The Mg–P midpoint density in triplet MgP⁺ from energy bounds alone

MgP⁺ has a bond of 2.46 Å, with z pointing from Mg to P. Ĥ is the Coulomb Hamiltonian of 6 electrons (20 more are frozen) in 8 orbitals: 7σ² 8σ² 3π² of Hartree–Fock (ROHF) in cc-pVTZ, and the 4 virtual combinations closest to the ANO-RCC-MB space. Its rounded integrals define a finite-basis problem, not the continuum one. Energies are in mEh, with totals counted from E(ROHF) = −540.088 Eh. The spin-averaged Fock levels are 7σ −892 (86% on P), 8σ −526 (66% on P), 3π −334 (95% on P), 9σ −225 (82% on Mg), 4π −112 (95% on Mg) and 10σ 24 (70% on Mg). Percentages are uncertified weights of orbitals on atoms and, below, of vectors in excitations i → a of the ROHF determinant (only the largest are listed).

ψ is the lowest of 384 ³A₂ states (in C₂v), and A is the Mg–P midpoint density, the density of all electrons halfway between those nuclei (in a₀⁻³). Operators are projected on these states. Enclose ⟨A⟩ in ψ from the concavity of the lowest energy of Ĥ + λA, using a sharp floor under the second level and these trial states, found anew at each λ in fixed orbitals: configuration interaction truncated by excitation rank. Bounds are rounded outwards. Widths are taken from the printed bounds; other table entries, intermediate steps and diagnostics use unrounded values.

As exceptions, the worked example's bounds on ⟨A⟩, its δ, each λ* and ratios quoted in the text come from the printed numbers. The Ritz bound U is rounded up, and Temple's L down.

Shell by shell, ROHF gives 0.00057 (frozen electrons) + 2×0.01071 (7σ) + 2×0.01936 (8σ) ≈ 0.0607. A's spectrum lies between A₋ = 0.0005 and A₊ = 0.0686. With ψ as a trial state, the lowest ³A₂ level of Ĥ + λ(A − 0.061) obeys E₀(λ) ≤ E₀(0) + λ(⟨A⟩ − 0.061). So ⟨A⟩ is enclosed by a Ritz bound U ≥ E₀(0) and Temple's L = E − σ²/(β − E) ≤ E₀(±λ), where E and σ are a trial state's mean energy and spread. β is the second level (at λ = 0, 84% 8σ → 9σ) rounded down, and is proved by an untimed Cholesky factorization after lifting the lowest state. λ is in mEh per a₀⁻³.

CISDT (227 functions) has U = −31.29. At λ = 1000, L = −37.645 − 13.241²/(51 + 37.645) ≈ −39.63, so ⟨A⟩ ≥ 0.061 + (−39.63 + 31.29)/1000 ≈ 0.0526. At λ = −1000, L = −27.733 − 10.676²/(73 + 27.733) ≈ −28.87, so ⟨A⟩ ≤ 0.061 + (−31.29 + 28.87)/1000 ≈ 0.0586.
λ | E | σ | β | L | ⟨A⟩
−5000 | −32.49 | 9.34 | 95 | −33.18 | ≤ 0.0614
−2000 | −26.53 | 9.80 | 81 | −27.43 | ≤ 0.0591
−1000 | −27.73 | 10.7 | 73 | −28.87 | ≤ 0.0586
−500 | −29.19 | 11.2 | 68 | −30.50 | ≤ 0.0595
−200 | −30.37 | 11.6 | 65 | −31.79 | ≤ 0.0635
0 | −31.30 | 11.9 | 63 | −32.80 | –
200 | −32.33 | 12.1 | 60 | −33.93 | ≥ 0.0478
500 | −34.10 | 12.6 | 57 | −35.84 | ≥ 0.0519
1000 | −37.64 | 13.2 | 51 | −39.63 | ≥ 0.0526
2000 | −47.03 | 14.6 | 37 | −49.55 | ≥ 0.0518
5000 | −92.17 | 17.1 | −19 | −96.15 | ≥ 0.0480

Summed over excited states, the uncertified curvature −E₀″(0) is χ = 2×0.00688²/95 (84% 8σ → 9σ) + 2×0.00803²/149 (79% 8σ → 9σ) + 2×0.00746²/343 (36% 7σ → 9σ) + 2×0.00459²/358 (35% 8σ → 10σ) + … ≈ 2.81×10⁻⁶. If the uncertainty δ = U − L(0) = 1.51 and χ stayed constant, ±λ would give a width of 2δ/λ + χλ, which is least, 0.0058, at λ* = √(3.02/(2.81×10⁻⁶)) ≈ 1000. Of the actual 0.0060, rounding aside, about 50% comes from the errors of L, 47% from curvature and the rest from the error of U. Upper bounds E cannot replace L: doing so at λ = ±10 would claim [0.0560910, 0.0561190], and miss the true 0.0560832.

For each trial space, trying round λ in a range set by λ*, the excitation gap and A's spread, and with the width in units of 0.00463, the distance from ROHF's 0.06071 to the uncertified true 0.05608:
trial | dimension | ms each | δ | λ* | best λ tried | lower | upper | width
ROHF | 1 | <0.1 | 250 | 13000 | 2000, −10000 | A₋ | A₊ | 15
CIS | 15 | 0.3 | 230 | 13000 | 5000, −10000 | A₋ | A₊ | 15
CISD | 85 | 0.9 | 13 | 3000 | 2000, −5000 | 0.045 | 0.064 | 4.1
CISDT | 227 | 5 | 1.5 | 1000 | ±1000 | 0.0526 | 0.0586 | 1.3
CISDTQ | 349 | 10 | 0.10 | 270 | ±200 | 0.0552 | 0.0569 | 0.37
CISDTQ5 | 383 | 13 | 0.00044 | 18 | ±20 | 0.05603 | 0.05614 | 0.024

From CISDT to CISDTQ5, δ shrinks 3400-fold and the width 55-fold. The ROHF value, 0.060711, is first excluded by CISDT, and CISDTQ5 proves that correlation in this space lowers ⟨A⟩ by 0.00457 to 0.00469 a₀⁻³. Of the uncertified shift, −0.00463, changes of occupation (chiefly 7σ −0.011, 8σ −0.151, 9σ +0.130, 4π +0.017 and 10σ +0.021) supply −0.00252. The other −0.00211 is off-diagonal, A_pq times the density matrix, with its largest terms from 8σ–9σ (2×0.00870×(−0.121) ≈ −0.0021) and 7σ–9σ (2×0.00647×0.0253 ≈ 0.00033).

Varying Mg–P, with new orbitals but λ kept near its best value above, CISDTQ5 gives:
Mg–P | ROHF value | β − U | δ | λ | lower | upper
2.10 Å | 0.0944 | 107 | 0.00085 | ±20 | 0.08961 | 0.08980
2.46 Å | 0.0607 | 94 | 0.00044 | ±20 | 0.05603 | 0.05614
2.90 Å | 0.0344 | 81 | 4.0×10⁻⁵ | ±10 | 0.029851 | 0.029875
3.30 Å | 0.0204 | 71 | 4.4×10⁻⁷ | ±10 | 0.0164844 | 0.0164928
3.90 Å | 0.0096 | 64 | 9.8×10⁻⁸ | ±10 | 0.0067618 | 0.0067652

So ⟨A⟩ falls at each step from 2.10 Å to 3.90 Å.